Stretching zero-point energy of 3,3,3-trichloropropyne

Consider the 6 bonds of 3,3,3-trichloropropyne (SMILES C#CC(Cl)(Cl)Cl), leaving out all other motion: 1, 2 and 3 are C–Cl (1.805 Å, a = 1.78 Å⁻¹); 4 is C–C (1.448 Å, a = 1.83 Å⁻¹); 5 is C–C (1.210 Å, a = 1.88 Å⁻¹); 6 is C–H (1.075 Å, a = 1.87 Å⁻¹). With Δrᵢ a bond's extension and aᵢ its Morse parameter, let xᵢ = aᵢΔrᵢ ∈ ℝ, pᵢ = −i∂/∂xᵢ and yᵢ = 1 − exp(−xᵢ). Wilson's kinetic matrix and B3LYP/def2-SVP force constants, rounded and without couplings under 0.4%, give symmetric matrices g and f. In cm⁻¹, H = p·gp + y·fy, with

p·gp = 5.98(p₁² + p₂² + p₃²) + 9.41p₄² + 9.93p₅² + 63.4p₆² − 2.9(p₁p₂ + p₁p₃ + p₂p₃) − 3.1(p₁p₄ + p₂p₄ + p₃p₄) − 9.7p₄p₅ − 9.9p₅p₆,
y·fy = 22100(y₁² + y₂² + y₃²) + 42400y₄² + 123000y₅² + 46100y₆² + 7200(y₁y₂ + y₁y₃ + y₂y₃) + 6000(y₁y₄ + y₂y₄ + y₃y₄) − 680(y₁y₅ + y₂y₅ + y₃y₅) + 2700y₄y₅ − 1400y₅y₆.

Bound its lowest eigenvalue E. All claims are about this model, not about experiment.

Bounds, including any figure marked "at least", are rounded outwards (lower ones down, upper ones up); within lower bounds, ε and d·η/2 are rounded up. The percentages below come from the printed numbers.

Uncoupled, each bond would be a Morse oscillator with energy √(gᵢᵢfᵢᵢ) − gᵢᵢ/4, in all 3·362.040 + 629.299 + 1102.683 + 1693.752 = 4511.854. Since |2gᵢⱼpᵢpⱼ| ≤ ε(gᵢᵢpᵢ² + gⱼⱼpⱼ²) for ε = |gᵢⱼ|/√(gᵢᵢgⱼⱼ), and likewise for f, paying for the cross terms leaves the shares (0.307, 0.307, 0.307, −0.123, 0.3, 0.802) of the gᵢᵢ and (0.568, 0.568, 0.568, 0.684, 0.95, 0.99) of the fᵢᵢ. With a share that is negative, this way of separating the bonds gives no useful bound.

Completing a square with any vector field F(x) gives p·gp ≥ div F − F·g⁻¹F. Take F = N(y − η) for a matrix N with diagonal d, so that div F = Σdᵢ(1 − yᵢ), and put η = f⁻¹d/2. What remains is a quadratic form, and

E ≥ tr N − d·η/2 whenever f − Nᵀg⁻¹N ⪰ 0.

For N = diag(195.4, 195.4, 195.4, 233.9, 589.5, 1520.8) that matrix has the pivots 12400, 12400, 12300, 29400, 43600, 6.23, and E ≥ 2930.4 − 14.47. The choice N = √(gf) makes the matrix vanish. Its trace is half the sum of the harmonic frequencies 476.8, 741.5, 741.5, 1049.3, 2239.2, 3472.0, which before their rounding is at least 4360.16. It has d = (335.34, 335.34, 335.34, 574.93, 1074.56, 1704.65) and η = (0.00521, 0.00521, 0.00521, 0.00553, 0.00446, 0.0186), whose unrounded values give d·η/2 ≤ 22.43.

From above, take the product of exp(−bᵢ(1 − mᵢ)xᵢ + bᵢyᵢ), with b = (60.79, 60.79, 60.79, 67.13, 111.3, 26.97) and means ⟨y⟩ = m = (0.00563, 0.00563, 0.00563, 0.00611, 0.00458, 0.0186). Its energy is 2245.25 (kinetic) + 2244.91 (variances) + 23.42 (m·fm). Ritz's method multiplies it by polynomials in y. Each distance below is to the best opposite bound, 4337.73 or 4338.59, relative to the anharmonic correction 22.43.

method | bound | distance | time
N diagonal | ≥ 2915.93 | 6340% | 30 ms
N on bonds that meet (22 entries) | ≥ 4290.7 | 214% | 60 ms
N full (36 entries) | ≥ 4337.73 | 3.8% | 20 ms
degree 0 (1 function) | ≤ 4513.6 | 784% | 50 ms
degree 2 (28 functions) | ≤ 4367.4 | 132% | 40 ms
degree 4 (210 functions) | ≤ 4344.3 | 29% | 80 ms
degree 6 (924 functions) | ≤ 4339.7 | 8.8% | 100 ms
degree 8 (3003 functions) | ≤ 4338.59 | 3.8% | 200 ms

So 4337.73 ≤ E ≤ 4338.59 for 3,3,3-trichloropropyne, and the uncoupled value is too high by at least 170.

Forcing some entries of N to zero, and maximizing its trace again, shows what the 5 kinds of pair with the largest |NᵢⱼNⱼᵢ| are worth; the loss is the fall in the lower bound. Couplings are relative to the geometric mean of the diagonal, and the correlation of the y's is the Ritz state's.

pairs | bonds | in g | in f | correlation | loss
(4,5) | C–C, C–C | −0.502 | 0.019 | −0.274 | 410
(5,6) | C–C, C–H | −0.197 | −0.009 | −0.095 | 250
(1,4) (2,4) (3,4) | C–Cl, C–C | −0.207 | 0.098 | −0.151 | 180
(1,2) (1,3) (2,3) | C–Cl, C–Cl | −0.242 | 0.163 | −0.204 | 180
(1,5) (2,5) (3,5) | C–Cl, C–C | 0 | −0.007 | −0.009 | 38

For other masses, recalculate the full N, and the Ritz value at degree 8 with b and m adapted to the new g. A deuteron on bond 6 makes g₆₆ = 34.18 and 3880.48 ≤ E ≤ 3881.40.

Gaps and ratios use the printed bounds unless stated. Intermediate decimals and uncertified values are each rounded from full precision. The final lower bound is that of the full N, kept to eight decimals.